Delsarte–Yudin bounds for 25 particles on a circle with the double-Gaussian potential exp(−4r²) − 0.5 exp(−12r²)

N = 25 classical particles lie on the unit circle in ℝ², and r is the chord between two. The energy E sums exp(−4r²) − 0.5 exp(−12r²) over all 300 pairs, and E₀ is its minimum. Particles may coincide.

Bounds are rounded outwards (lower ones down, upper ones up). Gaps and the slack on the trial come from the printed bounds, and shares of the slack are rounded so that they add up.

Write exp(−4r²) − 0.5 exp(−12r²) as f(t), with t = x·y = 1 − r²/2. For a pair at the angle θ put P_k(t) = cos kθ. By the addition theorem, each structure factor S_k = 1 + (2/25) Σ_pairs P_k(t) is a sum of squares. For h = Σ c_k P_k,
E = 312.5 c₀ − 12.5 h(1) + Σ_pairs (f − h) + 12.5 Σ_(k≥1) c_k S_k,
so E₀ ≥ 312.5 c₀ − 12.5 h(1) if h ≤ f and c₁, c₂, … ≥ 0. Numerically f = 0.102 + 0.188 P₁ + 0.145 P₂ + 0.0908 P₃ + 0.0427 P₄ + 0.00920 P₅ − 0.00894 P₆ − 0.0156 P₇ − 0.0156 P₈ + … The negative P₆ term rules out h = f.

Linear programs find h, and interval arithmetic proves h ≤ f. The dual optimum (uncertified) gives a particle w partners at each contact point t, and its first negative S_k shows the least degree worth trying next.
degree | t (w) with w ≥ 0.01 | f(t) | lower bound | next S_k ≤ −0.002 (k ≤ 30) | seconds
1 | −0.042 (24) | 0.0002 | 0.07 | S₂ = −23 | 0.06
2 | −1 (8.2), 0.457 (15.8) | 1×10⁻⁷, 0.013 | 2.5 | S₃ = −23 | 0.07
3 | −0.714 (12.3), 0.668 (11.7) | 1×10⁻⁶, 0.07 | 10.2 | S₄ = −23 | 0.08
4 | −1 (4.9), −0.346 (9.6), 0.723 (8.5), 1 (1.1) | 1×10⁻⁷, 2×10⁻⁵, 0.108, 0.5 | 18.09 | S₅ = −19 | 0.06
5 | −0.888 (7.6), −0.153 (7.3), 0.675 (6.8), 1 (2.2) | 3×10⁻⁷, 0.0001, 0.074, 0.5 | 20.298 | S₆ = −6.6 | 0.05
7 | −1 (1.7), −0.841 (5.9), −0.178 (6.8), 0.638 (7), 1 (2.5) | 1×10⁻⁷, 4×10⁻⁷, 8×10⁻⁵, 0.055, 0.5 | 20.451 | S₉ = −8.0 | 0.06
9 | −0.923 (5.8), −0.711 (2), −0.179 (6.7), 0.635 (7), 1 (2.5) | 2×10⁻⁷, 1×10⁻⁶, 8×10⁻⁵, 0.054, 0.5 | 20.456 | S₁₀ = −4.6 | 0.09
12 | −0.901 (7.1), −0.223 (7.1), 0.623 (7.1), 1 (2.6) | 2×10⁻⁷, 6×10⁻⁵, 0.049, 0.5 | 20.463 | – | 0.08

The best of 300 descents puts the particles on 7 sites, to within r = 0.02: 4 sites holding 4 and 3 sites holding 3. Pairs of sites lie at t = −0.951 (×1), −0.934 (×2), −0.891 (×2), −0.837 (×2), −0.310 (×2), −0.260 (×2), −0.156 (×2), −0.101 (×1), 0.587 (×3), 0.628 (×2), 0.671 (×2). Its S_k start 0.073, 0.011, 0.012, 0.051, 2.3×10⁻⁵, 2.3, 22, 0.83. Its verified energy gives 20.463 ≤ E₀ ≤ 20.787. Random positions average 30.749, so the correlation energy (the amount that the upper bound saves) is 9.962. Relative to the correlation energy, the gap is 208% at degree 1, 184% at 2, 106% at 3, 27% at 4, 4.9% at 5, 3.4% at 7, 3.3% at 9 and 3.3% at 12.

A short certificate is exactly
h = 0.08539 + 0.1577 P₁ + 0.1226 P₂ + 0.0783 P₃ + 0.0393 P₄ + 0.014 P₅ + 0.0026 P₆,
with h ≤ f proved on 16 subintervals. It has h(1) = 0.49989 against f(1) = 0.5, so E₀ ≥ 20.435. Its slack on the trial is 0.352. From unrounded values, the S_k supply 77.2% of that, including S₁ (41.0%), S₂ (4.7%), S₃ (3.2%), S₄ (7.1%) and S₆ (21.2%). The table shares out the rest, assigning the trial's pairs to the nearest local minimum of f − h.
t | P₁, P₂, P₃, P₄, P₅, P₆ | f | h | pairs | share of slack
−1 | −1, 1, −1, 1, −1, 1 | 1×10⁻⁷ | −0.00011 | 40 | 0.9%
−0.838 | −0.838, 0.404, 0.16, −0.673, 0.967, −0.949 | 4×10⁻⁷ | −2×10⁻⁷ | 48 | 0.2%
−0.177 | −0.177, −0.937, 0.509, 0.757, −0.777, −0.482 | 0.00008 | 0.00003 | 89 | 4.3%
0.638 | 0.638, −0.186, −0.875, −0.931, −0.313, 0.532 | 0.05516 | 0.05510 | 90 | 16.4%
1 | 1, 1, 1, 1, 1, 1 | 0.50000 | 0.49989 | 33 | 1.0%

The same h gives E₀ ≥ 0.042695N² − 0.249945N for every N.
N | lower | trial's sites × occupancy | upper
23 | 16.836 | 2×4 + 5×3 | 17.142
24 | 18.593 | 3×4 + 4×3 | 18.949
25 | 20.435 | 4×4 + 3×3 | 20.787
26 | 22.363 | 5×4 + 2×3 | 22.667
27 | 24.376 | 6×4 + 1×3 | 24.568

Must particles come close? If all pairs have r ≥ r₀, h ≤ f is only needed there, and degree 30 gives E ≥ 20.510 for r₀ = 0.02, E ≥ 20.751 for r₀ = 0.05 and E ≥ 22.19 for r₀ = 0.1. The last exceeds the upper bound, so every ground state has a pair with r < 0.1.